Weighted clusters for a compass–Γ-type model on the rhombohedral lattice, K = (1, 1), Γ = −0.3

Spins 1/2 with Pauli matrices σ = (X, Y, Z) sit on the infinite rhombohedral lattice (triangular layers in ABC stacking). Its 3D cell has two sites (A1, A2), and A1(1,0,0) is A1 shifted by (1,0,0) cells. Each cell's twelve bonds form two symmetry classes:
class 1, K₁ = 1: x-bonds A1–A1(1,0,0), A1–A1(0,1,0), A1–A1(1,−1,0); y-bonds A2–A2(1,0,0), A2–A2(0,1,0), A2–A2(1,−1,0) (in a layer, making sheets)
class 2, K₂ = 1: z-bonds A1–A2, A1–A2(0,1,0), A1–A2(0,0,−1), A1–A2(−1,1,0), A1–A2(−1,0,−1), A1–A2(−1,1,−1) (between layers, making a connected net)
H = Σ K σᵞᵢσᵞⱼ + Γ Σ (σᵅᵢσᵝⱼ + σᵝᵢσᵅⱼ) counts each bond once, with Γ = −0.3. Here γ is the bond's own axis, and α and β are the other two. Bound the ground-state energy per site, e.

Bounds are rounded outwards (lower ones down, upper ones up). Unless stated otherwise, gaps and percentages come from the printed numbers.

Let k₁, k₂ be the means of ⟨σᵞσᵞ⟩ over each class and g₁, g₂ those of ⟨σᵅσᵝ + σᵝσᵅ⟩ over each class. Then e = 3k₁ + 3k₂ − 0.9 g₁ − 0.9 g₂. A symmetry that permutes the bonds' axes permutes X, Y and Z with them, by a rotation that includes time reversal if the permutation is odd. One bond is diagonal in Bell states, with levels −1, −1, 1.6, 0.4. Term by term, e ≥ −6 × 1 = −6.0000.

Any state bounds e from above. These repeat a unit along the given cell vectors, perhaps with commuting or disjoint gates on top, so that interval arithmetic can evaluate them on the infinite lattice.
optimized unit | repeated by | e ≤
two unentangled spins | (1,0,0) (0,1,0) (0,0,1) | −3.1976
two spins with 12 commuting gates exp(−iθSᶻSᶻ), one a bond, in local axes | (1,0,0) (0,1,0) (0,0,1) | −3.2754
one 16-site cluster | (2,−1,1) (1,2,0) (1,−1,−1) | −3.2461
one 16-site cluster joined by four 4-site gates | (2,−1,1) (1,2,0) (1,−1,−1) | −3.2605

For Anderson's cluster bound, spread one cell's total couplings, 6 for k₁, 6 for k₂, −1.8 for g₁ and −1.8 for g₂, over the matching terms in a cluster, to make an operator W. Averaged over its symmetry copies, ⟨W⟩ = 2e in the ground state, so e ≥ λ/2 for its lowest eigenvalue λ. The weights can be tuned, and other terms added with weights that cancel over equivalent places, since neither changes that average. These are five of 38 clusters tried with tuned weights, each the best trade-off of bound and simplicity in its size range, except IV, picked as a weaker contrast:
I, a triangle with two of its 22 neighbours: A1, A2, A2(0,1,0), A1(1,0,0), A1(1,−1,0)
II, a triangle with four of its 22 neighbours: A1, A2, A2(0,1,0), A2(−1,1,0), A2(1,0,0), A1(1,0,0), A1(1,−1,0)
III, a square with four of its 26 neighbours: A1, A2, A2(1,0,0), A1(1,0,0), A2(0,1,0), A1(1,−1,0), A1(0,1,0), A2(1,−1,0)
IV, a tetrahedron with three of its 24 neighbours and one further site: A1, A2, A2(0,1,0), A2(−1,1,0), A1(0,0,1), A1(1,0,1), A1(0,1,1), A2(0,1,1)
V, a triangle with eight of its 22 neighbours: A1, A2, A2(0,1,0), A2(−1,1,0), A2(1,0,0), A1(1,0,0), A1(1,−1,0), A1(0,1,0), A1(0,−1,0), A1(−1,0,0), A1(−1,1,0)

The table has certified lower bounds on e, with the number of free weights in brackets. The gap is from a row's best bound to the best trial state's energy, relative to that energy's magnitude, 3.2754.
cluster | sites | bonds by class | equal weights | tuned weights | added pair terms | added four-site terms | gap | seconds
I | 5 | 4+4 | −3.5868 | −3.5307 (6) | −3.4669 (33) | −3.4669 (114) | 5.8% | 0.6
II | 7 | 8+7 | −3.4412 | −3.4055 (14) | −3.3590 (88) | not run | 2.6% | 8
III | 8 | 10+8 | −3.4420 | −3.3865 (8) | −3.3555 (52) | not run | 2.4% | 8
IV | 8 | 6+12 | −3.5421 | −3.4521 (2) | −3.4392 (13) | −3.4381 (31) | 5.0% | 1
V | 11 | 17+11 | −3.4151 | −3.3320 (28) | not run | not run | 1.7% | 14
On V, tuned weights close 59% of the gap from −3.4151. The 7 sites of II beat the 8 of IV by 0.0791.

Number the sites of III from 1 to 8. Each row's terms share its weight evenly.
for | terms | equal weight | mean in a ground state of that W | tuned weight
k₁ | 1–4, 2–3 | 1.2 | −0.050 | 1.97
k₁ | 1–6, 2–5, 3–5, 4–6 | 2.4 | −0.163 | 2.56
k₁ | 1–7, 2–8, 3–8, 4–7 | 2.4 | −0.211 | 1.47
k₂ | 1–2, 3–4 | 1.5 | −0.871 | 3.34
k₂ | 1–5, 2–6, 3–6, 4–5 | 3 | −0.902 | 2.56
k₂ | 5–7, 6–8 | 1.5 | −0.880 | 0.1
g₁ | 1–4, 2–3 | −0.36 | 0.395 | −0.75
g₁ | 1–6, 2–5, 3–5, 4–6 | −0.72 | 0.235 | −0.94
g₁ | 1–7, 2–8, 3–8, 4–7 | −0.72 | 0.397 | −0.11
g₂ | 1–2, 3–4 | −0.45 | −0.025 | −0.37
g₂ | 1–5, 2–6, 3–6, 4–5 | −0.9 | 0.005 | −1.06
g₂ | 5–7, 6–8 | −0.45 | 0.004 | −0.37
Equal weights let k₁ be −0.211 on 1–7 but −0.050 on the equivalent 1–4. Tuning gives these two terms the weights 0.37 and 0.99, and both means become −0.135 in a mixture of the tuned W's lowest states. With these rounded weights, interval Cholesky factorization proves W ≥ −6.7730, so e ≥ −3.3865.

That optimum still tells apart operators that the lattice makes equivalent. Added terms equalize the sets (a), (b) and (c) in turn, each the best of up to four tried, using seven of the 44 further free weights.
set | added terms | mean just before its turn | weight
(a) | X₂X₃, Y₁Y₄ | 0.205 | 1.52
(a) | X₂X₅, X₃X₅, Y₁Y₆, Y₄Y₆ | 0.179 | −1.03
(a) | X₂X₈, X₃X₈, Y₁Y₇, Y₄Y₇ | 0.177 | −0.49
(b) | Z₁Z₃, Z₂Z₄ | −0.888 | 1.39
(b) | Z₅Z₆ | −0.914 | −1.39
(c) | Z₁X₂, X₃Z₄, Y₁Z₂, Z₃Y₄ | −0.163 | 0.95
(c) | X₂Z₆, X₃Z₆, Y₁Z₅, Y₄Z₅ | −0.179 | −0.48
(c) | Z₁X₅, Z₄X₅, Z₂Y₆, Z₃Y₆ | −0.175 | 0.01
(c) | X₅Z₇, Y₆Z₈ | −0.189 | −0.18
(c) | Z₆X₈, Z₅Y₇ | −0.190 | −0.3
The twelve earlier weights are now 3.25, 1.11, 1.64, 2.33, 3.56, 0.11, −1.04, −0.42, −0.34, −0.6, −0.95, −0.25. With this rounding, W ≥ −6.7176, so e ≥ −3.3588, a gain of 0.0277. With unrounded weights, the three steps bring 43%, 36% and 22% of the gain (101% in all, owing to rounding). The table's −3.3555 comes from a separate certificate, with all 52 free weights tuned to seven decimals.

The best lower bound is the table's entry for V with tuned weights, whose certificate isn't printed. So −3.3320 ≤ e ≤ −3.2754, which is 0.0778 to 0.1344 below the unentangled state's −3.1976. Diagonalizing 14 sites with periods (2,0,1) (1,−2,−1) (0,1,−1) gives an uncertified −3.2643, which the upper bound rules out for the infinite lattice.
uncertified mean | optimum of cluster V | best trial state | difference × coefficient in e
k₁ | −0.1006 | −0.0556 | 0.1350
k₂ | −0.9170 | −0.9386 | −0.0648
g₁ | 0.3397 | 0.3657 | −0.0234
g₂ | −0.0294 | −0.0402 | 0.0097
The last column adds up to 0.0565, which differs from cluster V's gap of 0.0566 owing to rounding.

Retuning cluster III, without added terms, at other values of Γ gives these bounds, beside its uncertified means:
Γ | e ≥ | k₁ | k₂ | g₁ | g₂
−0.9 | −4.1393 | −0.09 | −0.81 | 0.59 | −0.06
−0.7 | −3.8459 | −0.10 | −0.86 | 0.53 | −0.07
−0.5 | −3.5929 | −0.12 | −0.88 | 0.43 | −0.05
−0.1 | −3.2541 | −0.15 | −0.93 | 0.13 | 0.002
0.1 | −3.2584 | −0.15 | −0.92 | −0.16 | −0.02
0.5 | −4.0044 | −0.08 | −0.73 | −0.80 | −0.26
Used as a trial state at another Γ, the original ground state has energy e + (3g₁ + 3g₂)(Γ + 0.3), which can't be below that row's bound. Since e ≤ −3.2754, Γ = −0.1 gives 3g₁ + 3g₂ ≥ (−3.2541 + 3.2754)/0.2 ≥ 0.106 and Γ = −0.7 gives 3g₁ + 3g₂ ≤ (−3.8459 + 3.2754)/(−0.4) ≤ 1.427.